Free energy of the spin-½ anisotropic XY antiferromagnet in a field on the square lattice at T = 5

The infinite square lattice has a site at each integer (x,y). Bonds join sites that differ by (1,0) or (0,1). Each site has Pauli matrices X, Y, Z, and H is the sum of 2 XᵢXⱼ + YᵢYⱼ over bonds and −2 Zᵢ over sites. Bound f = −T ln tr e^(−H/T) per site.

Bounds are rounded outwards (lower ones down, upper ones up). Gaps and their scale Δ come from the printed numbers, and Δ is rounded up.

Cover the lattice with copies of a tile of N sites. The product of their Gibbs states gives Nf ≤ −T ln tr e^(−H_tile/T) + ⟨cut bonds⟩ (Gibbs–Bogoliubov). For a lower bound, put bonds related by H's symmetries in one class, and divide each coupling in the tile by the share of its class that the tiles keep. H is then the mean of that tiling's symmetric images, and as f is concave in H, Nf is at least the scaled tile's free energy.

The tile 1 = (0,0), 2 = (0,1), repeated by (1,0) and (0,2), has these levels.
even number of ↓: on ↑↑, ↓↓, [−4, 1; 1, 4] gives −√17, √17
odd number of ↓: on ↑↓, ↓↑, [0, 3; 3, 0] gives −3, 3
The trace is e^(0.824621) + e^(3/5) + e^(−3/5) + e^(−0.82462) ≈ 5.0903, and the cut bonds average zero, so f ≤ −4.0683. Scaling 1–2 by 4 makes the trace e^(12/5) + e^(1.13137) + e^(−1.1314) + e^(−12/5) ≈ 14.5364, so f ≥ −6.6917.

The tile 1 = (0,−1), 2 = (0,0), 3 = (0,1), repeated by (1,0) and (0,3), has these levels.
even number of ↓: on ↑↑↑, ↑↓↓, ↓↑↓, ↓↓↑, [−6, 1, 0, 1; 1, 2, 3, 0; 0, 3, 2, 3; 1, 0, 3, 2] gives −2√10, −2, 2, 2√10
odd number of ↓: on ↑↑↓, ↑↓↑, ↓↑↑, ↓↓↓, [−2, 3, 0, 1; 3, −2, 3, 0; 0, 3, −2, 1; 1, 0, 1, 6] gives −2√10, −2, 2, 2√10
The trace is 2e^(1.26491) + 2e^(2/5) + 2e^(−2/5) + 2e^(−1.2649) ≈ 11.9744, so f ≤ −4.1379. Scaling 1–2, 2–3 by 3 makes the trace e^(3.032) + e^(2.45) + e^(0.98) + e^(2/5) + e^(−2/5) + … ≈ 37.668, so f ≥ −6.0481.

The tile 1 = (0,−1), 2 = (1,−1), 3 = (0,0), 4 = (1,0), repeated by (2,0) and (0,2), has these levels.
even number of ↓: −4√6, −4√3, 0 (×4), 4√3, 4√6
odd number of ↓: −6 − 2√5, −4 (×2), −6 + 2√5, 6 − 2√5, 4 (×2), 6 + 2√5
The trace is e^(2.09) + e^(1.96) + e^(1.39) + 2e^(4/5) + e^(0.31) + … ≈ 31.173, so f ≤ −4.2994. Scaling 1–2, 1–3, 2–4, 3–4 by 2 makes the trace e^(3.62) + e^(3.53) + e^(1.50) + e^(1.27) + 2e^(4/5) + … ≈ 89.49, so f ≥ −5.6177.

These are the bounds from the most compact tiles found, with times that leave out that search.
N | bonds kept | f ≥ | f ≤ | time
2 | 1 of 4 | −6.6917 | −4.0683 | <0.01 s
3 | 2 of 6 | −6.0481 | −4.1379 | <0.01 s
4 | 4 of 8 | −5.6177 | −4.2994 | 0.01 s
6 | 7 of 12 | −5.4016 | −4.3763 | 0.02 s
8 | 10 of 16 | −5.3096 | −4.4149 | 0.03 s
9 | 12 of 18 | −5.2408 | −4.4567 | 0.1 s

Now order the sites by y, then x. Give each a shield, a few earlier sites, and let h be its bonds to earlier sites plus its field. By strong subadditivity, f is at least the mean over sites of ⟨h⟩ − T[S(site and shield) − S(shield)]. Each term alone is at least −T ln λmax(R), where R is e^(−h/T) traced over the site.
(0,0) has the earlier neighbours (−1,0), (0,−1), and R has eigenvalues 2.162, 2.334, 2.868, 3.039. Its shield then grows by (1,−1), (2,−1), (3,−1).
So −5 ln(3.039) gives f ≥ −5.56. The Markov entropy decomposition instead minimizes that mean over density matrices that agree wherever their images under H's symmetries overlap, with shields grown to k sites. Its gap to the best tiling's f ≤ −4.4567 is given relative to Δ = 1.42, the most that the best lower bound lets f lie below −T ln 2.
k | unknown averages | f ≥ | gap/Δ | time
2 | 12 | −5.2400 | 55% | 0.05 s
3 | 37 | −4.9637 | 36% | 0.07 s
4 | 208 | −4.8897 | 30% | 0.3 s
5 | 914 | −4.8764 | 30% | 7 s

These are some uncertified averages in the density matrices that attain those bounds, with a dash where none of them holds the sites.
average | k = 2 | k = 3 | k = 5
⟨XX⟩ on (0,0), (1,0) | −0.605 | −0.555 | −0.525
⟨YY⟩ on (0,0), (1,0) | −0.109 | −0.119 | −0.128
⟨Z⟩ on (0,0) | 0.237 | 0.255 | 0.260
⟨XX⟩ on (0,0), (1,−1) | 0.901 | 0.543 | 0.444
⟨XX⟩ on (−1,0), (1,−1) | – | −0.853 | −0.473

With translations as the only lattice symmetry, k = 4 gives −4.8948. For comparison, the high-temperature series −T ln 2 − 7T⁻¹ + (83/6)T⁻³ is no bound. It is set beside the bounds on f here.
T | k = 4 ≥ | tiles ≤ | series
20 | −14.213 | −14.128 | −14.211
10 | −7.630 | −7.454 | −7.618
5 | −4.890 | −4.456 | −4.755
5/2 | −4.352 | −3.424 | −3.648
5/4 | −4.363 | −3.215 | 0.616